Quantum bond vibrations in a C₁₈H₁₄ skeleton with one four-membered ring and two six-membered rings

In a Su–Schrieffer–Heeger model without Coulomb terms, 18 π electrons in all, each of spin ½, move on 18 carbon atoms, bonded along 1–2–3–4–5–6–7–8–9–10–11–12–7, 3–18–17–4, 8–17, 10–13–14–15–16. The one-electron matrix h has −t on each of the 20 bonds, and each t is the coordinate of its own untruncated oscillator, with the potential (t − 1)²/κ and the quantum ω. In units of an unstrained bond's hopping, κ = 0.6 and ω = 0.1. Enclose the ground energy E, counted from the free oscillators' zero-point energy.

Bounds are rounded outwards (lower ones down, upper ones up), and both terms of a bond's energy are rounded so as to lower it. The tables' gaps come from the printed numbers.

At t = 1, det(x + h) = x¹⁸ − 20x¹⁶ + 160x¹⁴ − 666x¹² + 1570x¹⁰ − 2130x⁸ + 1602x⁶ − 596x⁴ + 81x² − 1. The occupied Hückel levels are −2.528, −2.121, −1.759, −1.443, −1.308, −1.090, −0.874, −0.504, −0.117, which before rounding give −23.490. A Lewis structure that doubles 1–2, 3–18, 4–17, 5–6, 7–12, 8–9, 10–11, 13–14, 15–16, at t = 1.6, gives E ≤ −9·2.6 = −23.4.

At any geometry the electrons' energy is at least −tr|X|, with X = h − μ, and tr|X| ≤ tr(A + XA⁻¹X)/2 for every matrix A > 0. That is quadratic in the t's, so H lies above a set of softened harmonic oscillators. For μ = 0 and a diagonal A, each atom adds −A/2. A bond gains −ct², with c the mean of 1/A on its two atoms, and its ground energy is −c/(1 − κc) + (ω/2)(√(1 − κc) − 1).
A = 2.1, as in McClelland's bound, gives E ≥ −18·1.05 − 20(0.6667 + 0.0078) = −32.39. Better, take A = 1.5 on the two atoms with one bond, 2 on the ten atoms with two bonds and 2.4 on the six atoms with three bonds:
two bonds of type 1–2: c = 7/12, 1 − κc = 13/20, energy −0.8975 − 0.0097
four bonds of type 2–2: c = 1/2, 1 − κc = 7/10, energy −0.7143 − 0.0082
ten bonds of type 2–3: c = 11/24, 1 − κc = 29/40, energy −0.6322 − 0.0075
four bonds of type 3–3: c = 5/12, 1 − κc = 3/4, energy −0.5556 − 0.0067
So E ≥ −(2·1.5 + 10·2 + 6·2.4)/2 − 2·0.9072 − 4·0.7225 − 10·0.6397 − 4·0.5623 = −32.0506.

From above, relaxing the bonds to t = 1 + κp, with p the bond order, moves the levels to −3.33, −2.82, −2.40, −2.02, −1.81, −1.50, −1.27, −0.83, −0.41, at an elastic cost of 4.677. From the unrounded levels, that determinant gives E ≤ −28.082, and mixing in states with one phonon and one electron–hole pair gives E ≤ −28.138 (40 ms). The unrounded levels' HOMO–LUMO gap goes from 0.234 to 0.811. The tables give upper minus lower bound relative to the upper bound's gain over Hückel, here 4.648. The choice A = |X|, with μ at the Fermi level, makes the inequality exact at one geometry. At the relaxed one its diagonal is 1.40, 1.90, 1.93, 1.94, 1.84, 1.74, 2.12, 2.13, 1.71, 2.13, 1.80, 1.80, 1.76, 1.78, 1.91, 1.42, 1.91, 1.54. The first two rows are worked above, and the last bound is a separate certificate with a full matrix A.
A | E ≥ | gap
a number | −32.39 | 91%
by number of bonds | −32.0506 | 84%
|X| with every t ≈ 1.35 | no bound: the oscillators are unstable | undefined
|X| at the relaxed geometry | no bound: the oscillators are unstable | undefined
optimized (20 ms) | −28.371 | 5.0%

The optimized A leaves frequencies of 0.25 to 0.88 times ω. Against the determinant it loses 0.289, 3.1% of that in the potential's minimum and 96.9% in zero-point energy, while the phonon admixture gains 0.056. Uncertified:
bonds | Hückel p | relaxed t | mean t in the lower bound
1–2 | 0.84 | 1.54 | 1.53
2–3 | 0.51 | 1.24 | 1.26
3–4 | 0.16 | 1.06 | 1.10
3–18 | 0.78 | 1.52 | 1.47
4–5 | 0.69 | 1.40 | 1.40
4–17 | 0.60 | 1.39 | 1.35
5–6 | 0.61 | 1.39 | 1.39
6–7 | 0.62 | 1.37 | 1.35
7–8 | 0.46 | 1.29 | 1.29
7–12, 10–11 | 0.52 | 1.30 | 1.31
8–9 | 0.56 | 1.32 | 1.33
8–17 | 0.57 | 1.35 | 1.34
9–10 | 0.66 | 1.42 | 1.41
10–13 | 0.45 | 1.23 | 1.24
11–12 | 0.76 | 1.47 | 1.46
13–14 | 0.79 | 1.51 | 1.50
14–15 | 0.48 | 1.24 | 1.24
15–16 | 0.87 | 1.55 | 1.54
17–18 | 0.29 | 1.12 | 1.17

one change | range of relaxed t | E ≥, relaxed A | E ≥, optimized A | E ≤ | gap
ω = 0.03 | as above | unstable | −28.172 | −28.100 | 1.6%
ω = 0.3 | as above | unstable | −28.904 | −28.235 | 14%
ω = 0.5 | as above | unstable | −29.397 | −28.317 | 22%
ω = 1 | as above | unstable | −30.520 | −28.480 | 41%
κ = 0.1 | 1.01 to 1.09 | −24.317 | −24.315 | −24.255 | 7.8%
κ = 0.2 | 1.03 to 1.18 | −25.135 | −25.130 | −25.024 | 6.9%
κ = 0.3 | 1.04 to 1.27 | −25.947 | −25.941 | −25.797 | 6.2%
κ = 1.2 | 1.08 to 2.13 | unstable | −33.280 | −32.909 | 3.9%
κ = 1.5 | 1.09 to 2.43 | unstable | −35.763 | −35.329 | 3.7%